Exactly solvable pieces for the spin-1/2 Heisenberg model on a partly bond-decorated Union Jack lattice, J = (1, 1)

Spins 1/2 sit on the infinite Union Jack lattice with an extra site on each bond of one kind. Its 2D cell has four sites (A, B, C1, C2), and C1(0,1) is C1 shifted by (0,1) cells. Each cell's eight bonds form two symmetry classes:
class 1, J₁ = 1: A–C1, A–C1(0,1), A–C2, A–C2(−1,0) (making a connected net)
class 2, J₂ = 1: A–B, A–B(−1,0), A–B(0,−1), A–B(−1,−1) (original bonds, making a connected net)
H = Σ J Sᵢ·Sⱼ counts each bond once, with ħ = 1. Bound the ground-state energy per site, e.

Decimal bounds are rounded outwards (lower ones down, upper ones up). Gaps and percentages come from the printed numbers.

Let cₖ be the mean of ⟨S·S⟩ over class k. The classes have 1 and 1 bonds per site, so e = c₁ + c₂. An operator inequality on a small piece, averaged over its symmetry copies, constrains c₁ and c₂ in any state. Minimizing e under such constraints gives a lower bound. A piece's sites are numbered as listed, and a sum of spins shares its letter with its quantum number.

Single bonds allow −3/4 ≤ c₁, c₂ ≤ 1/4, so e ≥ −3/2, with the optimum c = (−3/4, −3/4).

Stars.
(a) On the eight-arm star {A, B, C1, C2, B(−1,0), B(0,−1), C1(0,1), C2(−1,0), B(−1,−1)}, K = S₂+…+S₉ and T = S₁+K give S₁·K = (1/2)T(T+1) − (1/2)K(K+1) − 3/8, with minimum −5/2 at (K, T) = (4, 7/2) (next −2 at (3, 5/2), then −3/2 at (2, 3/2)). Its bonds 1–3, 1–4, 1–7, 1–8 (class 1) and 1–2, 1–5, 1–6, 1–9 (class 2) give 4c₁ + 4c₂ ≥ −5/2, which the last optimum's −6 violates.
By (a), e = (1/4)(4c₁ + 4c₂) ≥ −5/8, now at c = (−3/8, −1/4).

Complete multipartite pieces.
(b) On the square {A, A(1,0), B, C2} (opposite corners first), K = S₁+S₂, L = S₃+S₄ and T = K+L give K·L = (1/2)T(T+1) − (1/2)L(L+1) − (1/2)K(K+1), with minimum −2 at (K, L, T) = (1, 1, 0) (next −1 at (1, 1, 1)). Its bonds 1–4, 2–4 (class 1) and 1–3, 2–3 (class 2) give 2c₁ + 2c₂ ≥ −2, which the last optimum's −5/4 satisfies.
They gain nothing, as c = (−3/8, −1/4) still satisfies all 3 inequalities kept for these pieces. The others are 4c₂ ≥ −2, from equal weights on the square {A, A(1,0), B, B(0,−1)} (opposite corners first); and 2c₁ + 4c₂ ≥ −5/2, from equal weights on the complete bipartite graph of 2 + 3 sites {A, A(1,0), B, C2, B(0,−1)}.

Trial states give upper bounds.
Put B, C1 and C2 down and A up in every cell. Then 4 of 4 and 4 of 4 bonds are antiparallel, so c = (−1/4, −1/4) and e ≤ −1/2 = −0.5.
On each antiparallel bond, with i up and j down, now apply exp(−2iθ SˣᵢSʸⱼ), and write s = sin θ, u = cos θ. These gates commute, and a partner of spin S shortens a site's mean spin by u^(2S). Summing 2S over a site's partners gives m = 8 (A), 4 (B) and 2 (C1, C2). With g = uᵐ⁻¹, a gated bond's ⟨S·S⟩ is multiplied by gᵢgⱼ + s(gᵢ + gⱼ):
  c₁ = −(1/4)u⁸ − (1/4)su − (1/4)su⁷
  c₂ = −(1/4)u¹⁰ − (1/4)su³ − (1/4)su⁷
At s = 0.19, c ≈ (−0.3042, −0.2947) and e ≤ −0.5989.

Each row keeps the pieces above it, except in the last column. Gaps run from the exact fractions above to the −0.5989 of the gated state, relative to its magnitude.
pieces added | inequalities kept for these pieces (the strongest for each left side) | e ≥ | gap | e ≥ from these and single bonds
single bonds | 4 | −1.5000 | 150% | −1.5000
stars | 7 | −0.6250 | 4.4% | −0.6250
complete multipartite pieces | 3 | −0.6250 | 4.4% | −1.0000
The last column also rests on:
  for complete multipartite pieces, e = (1/2)(2c₁ + 2c₂) ≥ −1
Of the inequalities kept in all rows together, six aren't printed above, as no bound in the table needs them.

So −0.6250 ≤ e ≤ −0.5989. With e ≤ −0.5989, single bonds and the lettered inequalities force c₁ ≤ 0.152; c₂ ≤ 0.152.

Varying J₂ alone also uses:
  4c₂ ≥ −3/2, from equal weights on the four-arm star {A, B, B(−1,0), B(0,−1), B(−1,−1)}
  4c₁ ≥ −3/2, from equal weights on the four-arm star {A, C1, C2, C1(0,1), C2(−1,0)}
The bound is then a broken line:
J₂ | optimal c | e ≥
0 to 1 | (−3/8, −1/4) | −3/8 − (1/4)J₂
1 to 2 | (−1/4, −3/8) | −1/4 − (3/8)J₂